Handy–Bessis bounds for the well x⁶ + 0.5x⁴ + 10x²

A particle on the whole line has H = p² + V, with V = x⁶ + 0.5x⁴ + 10x² and ħ = 2m = 1. Bound the lowest level, E₀.

Bounds, including derived ones, are rounded outwards (lower ones down, upper ones up). Widths come from the printed numbers.

The lowest state has no node, so μₜ = ∫xᵗψ dx are the moments of a positive measure. For a test function h, (H − E)h = R with
  R = −h″ + (x⁶ + 0.5x⁴ + 10x² − E)h.
At E = E₀, ∫Rψ dx = 0. Taking h = xᵗ for even t gives
  μₜ₊₆ + 0.5μₜ₊₄ + 10μₜ₊₂ − Eμₜ − t(t − 1)μₜ₋₂ = 0
With μ₀ = 1, in terms of E, μ₂ and μ₄,
  μ₆ = E − 10μ₂ − 0.5μ₄
  μ₈ = 2 − 0.5E + 5μ₂ + Eμ₂ − 9.75μ₄
  μ₁₀ = −1 − 9.75E + 109.5μ₂ − 0.5Eμ₂ + 9.875μ₄ + Eμ₄
  μ₁₂ = (−312 + 158E + 16E² − 1676μ₂ − 316Eμ₂ + 1961μ₄ − 16Eμ₄)/16
  μ₁₄ = (632 + 4818E − 32E² − 51284μ₂ + 636Eμ₂ + 32E²μ₂ − 6017μ₄ − 616Eμ₄)/32

Their Hankel matrix must be positive. For instance,
  μ₂μ₆ − μ₄² = Eμ₂ − 10μ₂² − 0.5μ₂μ₄ − μ₄² ≥ 0
  μ₄μ₈ − μ₆² = −E² + 20Eμ₂ + 2μ₄ + 0.5Eμ₄ − 100μ₂² − 5μ₂μ₄ + Eμ₂μ₄ − 10μ₄² ≥ 0
Where that fails, some h has R > 0, which the integral above forbids at E₀. At E = 2,
  h = x⁴ − 2x² + 1.9
  h″ = 12x² − 4
  R = x¹⁰ − 1.5x⁸ + 10.9x⁶ − 21.05x⁴ + 11x² + 0.2
R is positive, with minimum 0.20 at x = 0. As h > 0 too, the local energy E + R/h exceeds E, and E₀ > 2 (Barta).
At E = 4.2,
  h = x⁶ − 5x⁴ + 9x² − 5
  h″ = 30x⁴ − 60x² + 18
  R = x¹² − 4.5x¹⁰ + 16.5x⁸ − 54.7x⁶ + 78.5x⁴ − 27.8x² + 3
R is positive, with minimum 0.14 at x ≈ ±0.475. Here h changes sign at x ≈ ±1.00. Kept only where h < 0, so that hR < 0, the test function is a trial state of energy below E, so E₀ < 4.2.
The table has the best bounds found as more moments are used, each with an exactly checked h. Diagonalization guides the search for E. The interval's width is relative to the first excitation energy, E₁ − E₀ ≈ 6.73.

moments up to | largest parity block | E₀ | width | seconds
x⁶ | 2 | ≥ −0.1 | — | 0.02
x⁸ | 3 | ≥ −0.1 | — | 0.03
x¹⁰ | 3 | ≥ 2.1 | — | 0.03
x¹² | 4 | [2.1, 4.0] | 0.28 | 0.03
x¹⁴ | 4 | [3.07, 4.0] | 0.14 | 0.04
x¹⁶ | 5 | [3.07, 3.31] | 0.036 | 0.04
x²⁰ | 6 | [3.230, 3.254] | 0.0036 | 0.05
x²⁴ | 7 | [3.2464, 3.24851] | 3.1×10⁻⁴ | 0.06
x²⁸ | 8 | [3.24789, 3.248067] | 2.6×10⁻⁵ | 0.05
x³² | 9 | [3.248018, 3.2480323] | 2.1×10⁻⁶ | 0.07
x⁴⁰ | 11 | [3.24802905, 3.24802915] | 1.5×10⁻⁸ | 0.1

Any positive factor may multiply both the measure and the test function, which changes the recursion. With moments up to x¹⁶, and factors scaled to the diagonalized state's size:

factor | E₀ | width
exp(−0.7x²) | [3.239, 3.2505] | 0.0017
exp(−2x²) | [3.24771, 3.2488] | 1.6×10⁻⁴
exp(−4x²) | [3.04, 3.292] | 0.037
exp(−0.8x⁴) | ≤ 3.52 | —
exp(−2x⁴) | ≤ 3.38 | —
exp(−5x⁴) | ≤ 3.72 | —

With the factor exp(−2x²),
  R = −h″ + 8xh′ + (x⁶ + 0.5x⁴ − 6x² + 4 − E)h
  μₜ₊₆ + 0.5μₜ₊₄ − 6μₜ₊₂ + [4(2t + 1) − E]μₜ − t(t − 1)μₜ₋₂ = 0
At E = 3.2,
  h = x² + 2.53
  h′ = 2x
  h″ = 2
  R = x⁸ + 3.03x⁶ − 4.735x⁴ + 1.62x² + 0.024
R is positive, with minimum 0.024 at x = 0. Also h > 0, so E₀ > 3.2.
At E = 3.4,
  h = x⁴ − 2.7x² − 8
  h′ = 4x³ − 5.4x
  h″ = 12x² − 5.4
  R = x¹⁰ − 2.2x⁸ − 15.35x⁶ + 44.8x⁴ − 8.82x² + 0.6
R is positive, with minimum 0.15 at x ≈ ±0.323. Here h changes sign at x ≈ ±2.12, so E₀ < 3.4.

moments up to | E₀ with this factor | width | seconds
x⁶ | ≥ −0.8 | — | 0.02
x⁸ | [3.213, 4.4] | 0.18 | 0.03
x¹⁰ | [3.223, 3.38] | 0.023 | 0.02
x¹² | [3.223, 3.2525] | 0.0044 | 0.02
x¹⁴ | [3.2432, 3.2488] | 8.3×10⁻⁴ | 0.03
x¹⁶ | [3.24771, 3.2488] | 1.6×10⁻⁴ | 0.02
x²⁰ | [3.247999, 3.248049] | 7.4×10⁻⁶ | 0.04
x²⁴ | [3.2480279, 3.2480306] | 4.0×10⁻⁷ | 0.06
x²⁸ | [3.24802903, 3.24802920] | 2.5×10⁻⁸ | 0.05

Together, these bounds put E₀ in [3.24802905, 3.24802915].

Perturbation theory about the oscillator 16x², whose lowest state is exp(−2x²), multiplies that state by 1 + h₁ + h₂ + …, with
  h₁ = (1071x² − 108x⁴ − 64x⁶)/3072
  h₂ = (4567995x² + 9914130x⁴ − 2739600x⁶ − 1098720x⁸ + 175104x¹⁰ + 40960x¹²)/188743680
Its partial sums, of the terms as rounded, compare with the best bounds on E₀ as follows.

order | energy term | sum | (sum − nearer bound)/(E₁ − E₀)
0 and 1 | 3.302734375 | 3.302734375 | 0.0081
2 | ≈ −0.048404217 | 3.254330158 | 9.4×10⁻⁴
3 | ≈ −0.005556072 | 3.248774086 | 1.1×10⁻⁴
4 | ≈ −0.000665945 | 3.248108141 | 1.2×10⁻⁵
5 | ≈ −0.000071530 | 3.248036611 | 1.1×10⁻⁶
6 | ≈ −0.000008397 | 3.248028214 | −1.2×10⁻⁷

Let E* be the lowest level for odd states. With test functions x exp(−2x²) h,
  R = −h″ + (8x − 2x⁻¹)h′ + (x⁶ + 0.5x⁴ − 6x² + 12 − E)h
  μₜ₊₆ + 0.5μₜ₊₄ − 6μₜ₊₂ + [4(2t + 3) − E]μₜ − t(t + 1)μₜ₋₂ = 0
  μ₆ = −12 + E + 6μ₂ − 0.5μ₄
  μ₈ = 12 − 0.5E − 31μ₂ + Eμ₂ + 6.25μ₄
  μ₁₀ = −78 + 6.25E + 71.5μ₂ − 0.5Eμ₂ − 50.125μ₄ + Eμ₄
At E = 9.8,
  h = x² + 2.8
  h′ = 2x
  h″ = 2
  R = x⁸ + 3.3x⁶ − 4.6x⁴ + 1.4x² + 0.16
R is positive, with minimum 0.16 at x = 0. Also h > 0, so E* > 9.8.
At E = 10.3,
  h = x⁴ − 2.7x² − 7
  h′ = 4x³ − 5.4x
  h″ = 12x² − 5.4
  R = x¹⁰ − 2.2x⁸ − 14.35x⁶ + 46.4x⁴ − 25.79x² + 4.3
R is positive, with minimum 0.30 at x ≈ ±0.576. Here h changes sign at x ≈ ±2.08, so E* < 10.3.
Moments up to x²⁸ put E* in [9.9768029, 9.97680465], and E* − E₀ in [6.72877375, 6.72877560].